The lowest energy per electron in the pair-hopping model on the kagome strip

Spin-½ electrons move on an infinite one-dimensional lattice with sites A, B, C, D and E in each cell. Each cell's bonds, with the far end's cell offset in brackets, are of three types:
  α (spokes): A–B, A–C, A–D, A–E
  β (edges): B–D, C–E
  γ (edges): D–B(1), E–C(1)
Coordination numbers are 4 for A, and 3 for B, C, D and E.

  H = Σ_bonds [−t T_ij − W P_ij],

with T_ij = Σ_σ (c†_iσ c_jσ + h.c.), n_i = n_i↑ + n_i↓ and P_ij = c†_i↑ c†_i↓ c_j↓ c_j↑ + h.c. Here t = 1 and W = 2. What is the least x = x_c for which H + xN ≥ 0 at every electron number N? Then −x_c is the infimum of the energy per electron.

Bounds are rounded outwards (lower ones down, upper ones up), and Lanczos's values of Δ up. Percentages come from the printed bounds.

A lower bound on x_c. A pair of energy Δ shows that x_c ≥ −Δ/2. At wave number k the one-electron levels solve ε⁵ − (8 + 4 cos k)ε³ + (4 + 4 cos k)ε² + (14 + 16 cos k + 2 cos 2k)ε − 12 − 16 cos k − 4 cos 2k = 0. Apply c†_A↑ c†_A↓ + c†_B↑ c†_B↓ + c†_C↑ c†_C↓ + c†_D↑ c†_D↓ + c†_E↑ c†_E↓, summed over the cells R with phase exp(ikR) at k = 0, to the empty lattice. Lanczos's recursion from this state has the diagonal elements −6.4, −158/105, −4825/6783, ≈−1.6433, ≈−0.51308 and squared couplings 13.44, 3230/441, ≈8.8588, ≈6.2617. Numbers marked ≈ are rounded from exact fractions, which the later steps use. Two vectors give Δ = −83/21 − √(66049/11025 + 13.44) ≤ −8.3604, and further ones −8.5852, −8.6307 and −8.6375.
A larger basis has every configuration, up to translation, that H reaches in a few steps from a pair within one site. With 149 of them, the lowest Δ is about −8.639 at k = 0, −8.540 at π/6, −8.258 at π/3, −7.842 at π/2, −7.371 at 2π/3, −6.967 at 5π/6 and −6.796 at π. At k = 0 the proved bounds are:
steps | configurations | x_c is at least
1 | 21 | 4.2007
2 | 45 | 4.2971
3 | 75 | 4.3174
4 | 99 | 4.3191
6 | 149 | 4.3195
Going on to 299 configurations adds nothing at this precision.
One electron at k = 0 has energy at most −3.2360, so x_c ≥ 3.236, which is no better.

An upper bound. Spread the terms of one cell of H + xN over equivalent places in a cluster operator h, or in several (I, II, …). The whole is then a positive sum of symmetric copies of these, so if the empty state is lowest in each, it is an exact ground state. The table has the least x for which this was proved, with each type of term's total shared equally and with the shares optimized. In equal sharing, each of several clusters counts once for every symmetric copy that it has per cell. The equivalent sites are B ~ C ~ D ~ E. Sites are named by position, so B1 is site B of cell 1.
row | sites | bonds | equal weights | optimized | excess over 4.3195 | seconds
(a) | A0 B0; B0 D0; D0 B1 | 1α; 1β; 1γ | 5.599 | 5.230 | 21% | <0.1
(b) | A0 B0 D0; A0 D0 B1 | 2α 1β; 1α 1γ | 7.260 | 4.852 | 12% | 0.1
(c) | A0 B0 D0; B0 D0 B1 | 2α 1β; 1β 1γ | 7.065 | 4.880 | 13% | 0.1
(d) | A0 B0 D0 B1 | 2α 1β 1γ | 5.219 | 4.668 | 8.1% | <0.1
(e) | A0 B0 D0 E0 B1 | 3α 1β 1γ | 5.411 | 4.563 | 5.6% | 0.1
(f) | D0 A1 B1 D1 B2 | 2α 1β 2γ | 6.168 | 4.609 | 6.7% | <0.1
(g) | A0 B0 C0 D0 E0 B1 | 4α 2β 1γ | 5.008 | 4.503 | 4.2% | 0.4
(h) | A0 B0 C0 D0 E0 B1 C1 | 4α 2β 2γ | 4.982 | 4.485 | 3.8% | 0.7

Row (a), with sites numbered from 1 as listed, has bonds α 12 in I, β 12 in II and γ 12 in III. At x = 5.23, take
  h on I = −4 T_12 − 8 P_12 + 5.23 n_1 + 7.974 n_2.
  h on II = −2 T_12 − 4 P_12 + 6.473(n_1 + n_2)/2.
  h on III = −2 T_12 − 4 P_12 + 6.473(n_1 + n_2)/2.
With 1, 2, … electrons the lowest levels are all positive: about 2.37, 0.001, 15.58, 26.41 on I; 1.24, 0.0009, 7.71, 12.95 on II; 1.24, 0.0009, 7.71, 12.95 on III. So x_c ≤ 5.23.

Row (b) has bonds α 12 13, β 23 in I and α 12, γ 23 in II. At x = 4.86, take
  h on I = −2.6(T_12 + T_13)/2 − 2 T_23 − 5.478(P_12 + P_13)/2 − 4 P_23 + 3.303 n_1 + 10.815(n_2 + n_3)/2.
  h on II = −1.4 T_12 − 2 T_23 − 2.522 P_12 − 4 P_23 + 1.557 n_1 + 5.709 n_2 + 2.916 n_3.
The levels are all positive: about 1.52, 0.009, 6.58, 9.78, 20.83, 28.24 on I; 0.88, 0.02, 2.50, 3.99, 13.33, 20.36 on II. So x_c ≤ 4.86. The table's 4.852 has a separate certificate, not shown, with less rounded coefficients.

Row (e) has bonds α 12 13 14, β 23, γ 35. At x = 4.57, take
  h = −0.54 T_12 − 2.775 T_13 − 0.685 T_14 − 2 T_23 − 2 T_35 + 0.091 P_12 − 8.421 P_13 + 0.33 P_14 − 4 P_23 − 4 P_35 + 4.57 n_1 + 2.998 n_2 + 12.589 n_3 + 0.143 n_4 + 2.55 n_5.
The levels are all positive: about 0.007, 0.01, 0.17, 0.33, 3.45, 5.30, 10.11, 13.11, 31.64, 45.70. So x_c ≤ 4.57. The table's 4.563 has a separate certificate.

Row (g) has bonds α 12 13 14 15, β 24 35, γ 46. At x = 4.51, take
  h = −0.369 T_12 − 1.195(T_13 + T_15)/2 − 2.436 T_14 − 2.182 T_24 + 0.182 T_35 − 2 T_46 + 0.274 P_12 − 8.274 P_14 − 4 P_24 − 4 P_46 + 4.51 n_1 + 2.883 n_2 + 0.376(n_3 + n_5)/2 + 12.218 n_4 + 2.563 n_6.
The levels are all positive: about 0.006, 0.01, 0.02, 0.02, 0.49, 0.84, 3.96, 5.82, 10.58, 13.43, 31.46, 45.10. So x_c ≤ 4.51. The table's 4.503 has a separate certificate.

Row (h) is best, and equal weights reach only 4.982. Result: 4.3195 ≤ x_c ≤ 4.485. So no larger complex can lie more than 0.1655 per electron below the best of the trial states. The upper bound comes from row (h), by a separate certificate that is not shown.